Weighted cluster bounds for the Kondo–Hubbard model on the honeycomb lattice at n = 3/4

Spin-½ electrons move on an infinite two-dimensional lattice with sites A and B in each cell. Each site i also has a localized spin ½, labelled i′. Each cell's bonds, with the far end's cell offset in brackets, are A–B, B–A(1,0), B–A(0,1). Each site has three bonds.

  H = −Σ_bonds t T_ij + Σ_sites [U d_i + J_K S_i·S_i′],

with T_ij = Σ_σ (c†_iσ c_jσ + h.c.), n_i = n_i↑ + n_i↓, d_i = n_i↑ n_i↓ and S_i the spin at i. Here t = 1, U = 4 and J_K = 2. There are n = 3/4 electrons per site, or 3/2 per cell, and e is the ground-state energy per site. How well do clusters of 2 to 6 sites, and stars, bound e from below?

Bounds are rounded outwards (lower ones down, upper ones up), and levels are rounded down unless marked “about”. Unless stated otherwise, gaps and percentages come from the printed numbers.

Single bonds. Sharing each site's terms equally among its bonds writes H as a sum of two-site operators h.
  3 per cell: h = −T_12 + (2/3)(S_1·S_1′ + S_2·S_2′) + (4/3)(d_1 + d_2). With N = 0 to 4 electrons the lowest levels are 0, −1/6 − (1/3)√13 ≥ −1.3686, −5/3, 7/6 − (1/3)√13 ≥ −0.0352 and 8/3.
A bond holds N = 3/2 on average, and the cheapest mixture has N = 1 and 2, with weights 1/2 and 1/2, so e ≥ 3/2 × [1/2 × (−1.3686) + 1/2 × (−1.6667)] ≥ −2.2765.

Stars. Give each site its own terms, with μ = −0.5, and half of each of its bonds. Its neighbours then enter through a single orbital 2, with hopping ½√(Σt²).
  Σt² = 3 × 1², so h = −√0.75 T_12 + 2 S_1·S_1′ + 4 d_1 + 0.5 n_1, with lowest levels 0, −1.5, −1.4922, 2 − 0.5√39 ≥ −1.1225 and 5 for N = 0 to 4.
So e ≥ [2 × (−1.5000) − 0.5 × 1.5]/2 = −1.8750.

Upper bounds come from trial states. Uncorrelated sites, filled at random so as to minimize just the on-site terms, have energy −1.125. A Fermi sea among frozen local spins in a doubled cell (a net spin of 0.12 per site, densities that differ by up to 0.38 on equivalent sites) gives e ≤ −1.0902. Separate strips holding 5/6 of the bonds, in matrix-product states of bond dimension 120, give e ≤ −1.6003. A gap is the distance from a lower bound to −1.6003, relative to the energy −1.125 + 1.6003 = 0.4753 gained over the uncorrelated sites.

Anderson's clusters. Averaging a ground state over the lattice's symmetries keeps its energy and gives equivalent terms equal means. All sites are equivalent. So if a cluster operator h has the same total coefficient, for each type of term, as one cell of H − μ Σ n_i, then 2e − 1.5μ = ⟨h⟩, which is at least the lowest level λ of h over all sectors of particle number and Sᶻ. Each bound has its own best μ, and a cluster's means refer to a mixture of the lowest states of h with the right density. The table gives the lower bound on e when each total is shared equally, and when the shares are optimized. Sites are named by position, so B10 is site B of cell (1,0).
row | sites | shape | bonds | largest sector | equal weights | optimized | gap | seconds
(a) | A00 B00 A01 | path | 2 | 56 | −2.0919 | −1.9811 | 80% | <0.1
(b) | A00 B00 A01 A10 | star | 3 | 346 | −2.0477 | −1.8261 | 48% | 0.2
(c) | A01 B01 A10 B10 A11 | path | 4 | 2252 | −1.9641 | −1.8875 | 60% | 1
(d) | A00 B00 A01 B01 A10 | tree | 4 | 2252 | −1.9714 | −1.8091 | 44% | 2
(e) | B00 A01 B01 A10 B10 A11 | 6-ring | 6 | 15184 | −1.8296 | −1.8296 | 48% | 22
(f) | A01 B01 A02 B10 A11 B11 | tree | 5 | 15184 | −1.9435 | −1.7776 | 37% | 48
Optimized, (b) with 4 sites beats every equal-weight row. At equal size, optimized (f) beats (e) despite having fewer bonds.

Number the sites as listed, from 1. Row (a) has bonds 12 23. Its optimized weights, at μ = −0.31, round to
  h = −3(T_12 + T_23)/2 + 0.87(S_1·S_1′ + S_3·S_3′)/2 + 3.13 S_2·S_2′ + 4.55(d_1 + d_3)/2 + 3.45 d_2 − 0.25(n_1 + n_3)/2 + 0.87 n_2.
With 0, 1, 2, … electrons the lowest levels are about 0.00, −3.03, −3.498, −3.495, −1.22, 1.73, 9.24. The proved minimum gives e ≥ [−3.4980 − 0.31 × 1.5]/2 = −1.9815. A separate certificate, not shown, has less rounded coefficients, and its own minimum over all particle numbers gives −1.9811.

Row (b) has bonds 12 23 24. Its optimized weights, at μ = −0.49, round to
  h = −3(T_12 + T_23 + T_24)/3 + 0.48(S_1·S_1′ + S_3·S_3′ + S_4·S_4′)/3 + 3.52 S_2·S_2′ + 5.02(d_1 + d_3 + d_4)/3 + 2.98 d_2 − 0.07(n_1 + n_3 + n_4)/3 + 1.05 n_2.
The levels are about 0.00, −2.71, −2.85, −2.917, −2.79, −1.08, 0.62, 2.75, 9.96. The proved minimum gives e ≥ [−2.9171 − 0.49 × 1.5]/2 ≥ −1.8261.

Row (d) has bonds 12 23 25 34. In its certificate, at μ = −0.5, h is the sum over rows of the coefficient times the average of the operators.
operators | equal share | mean at equal shares (uncertified) | optimized coefficient, rounded
T_ij, total −3:
  T_12, T_25 | 1/2 | 0.83 | −1.72
  T_23 | 1/4 | 0.80 | −1.05
  T_34 | 1/4 | 0.84 | −0.23
S_i·S_i′, total 4:
  S_1·S_1′, S_5·S_5′ | 2/5 | −0.54 | 0.25
  S_2·S_2′ | 1/5 | −0.16 | 2.97
  S_3·S_3′ | 1/5 | −0.37 | 0.61
  S_4·S_4′ | 1/5 | −0.53 | 0.17
d_i, total 8:
  d_1, d_5 | 2/5 | 0.01 | 2.8
  d_2 | 1/5 | 0.06 | 2.82
  d_3 | 1/5 | 0.04 | 1.97
  d_4 | 1/5 | 0.02 | 0.41
n_i, total 1:
  n_1, n_5 | 2/5 | 0.78 | −0.14
  n_2 | 1/5 | 0.65 | 0.89
  n_3 | 1/5 | 0.73 | 0.18
  n_4 | 1/5 | 0.81 | 0.07
The levels are about 0.00, −2.41, −2.76, −2.872, −2.867, −2.76, −2.13, −0.75, 0.83, 3.52, 10.00. The proved minimum gives e ≥ [−2.8724 − 0.5 × 1.5]/2 = −1.8112. A separate certificate with less rounded coefficients gives −1.8091. Equal weights let ⟨S_2·S_2′⟩ exceed ⟨S_1·S_1′⟩ by 0.38, and the optimum brings both to about −0.49.

Reweighting (d) gains 0.1623, or 44% of its gap at equal weights. By the unrounded bounds of separate runs, reweighting only S_i·S_i′ gives 62% of that gain, only d_i gives 15%, only n_i gives 6% and only T_ij gives under 1%. Reweighting all but S_i·S_i′ gives 52%, all but d_i gives 96%, all but n_i gives 94% and all but T_ij gives 78%.

The gap 0.2088 of (d) splits among the terms of H by the difference of their uncertified means:
term | coefficient per site | mean in the bound | in the best trial state | part of the gap
T_ij | −1.5 | 0.604 | 0.437 | 0.251
S_i·S_i′ | 2 | −0.490 | −0.499 | −0.018
d_i | 4 | 0.019 | 0.013 | −0.024

Result: −1.7776 ≤ e ≤ −1.6003, a gap of 37%. The lower bound comes from row (f), by a separate certificate that is not shown.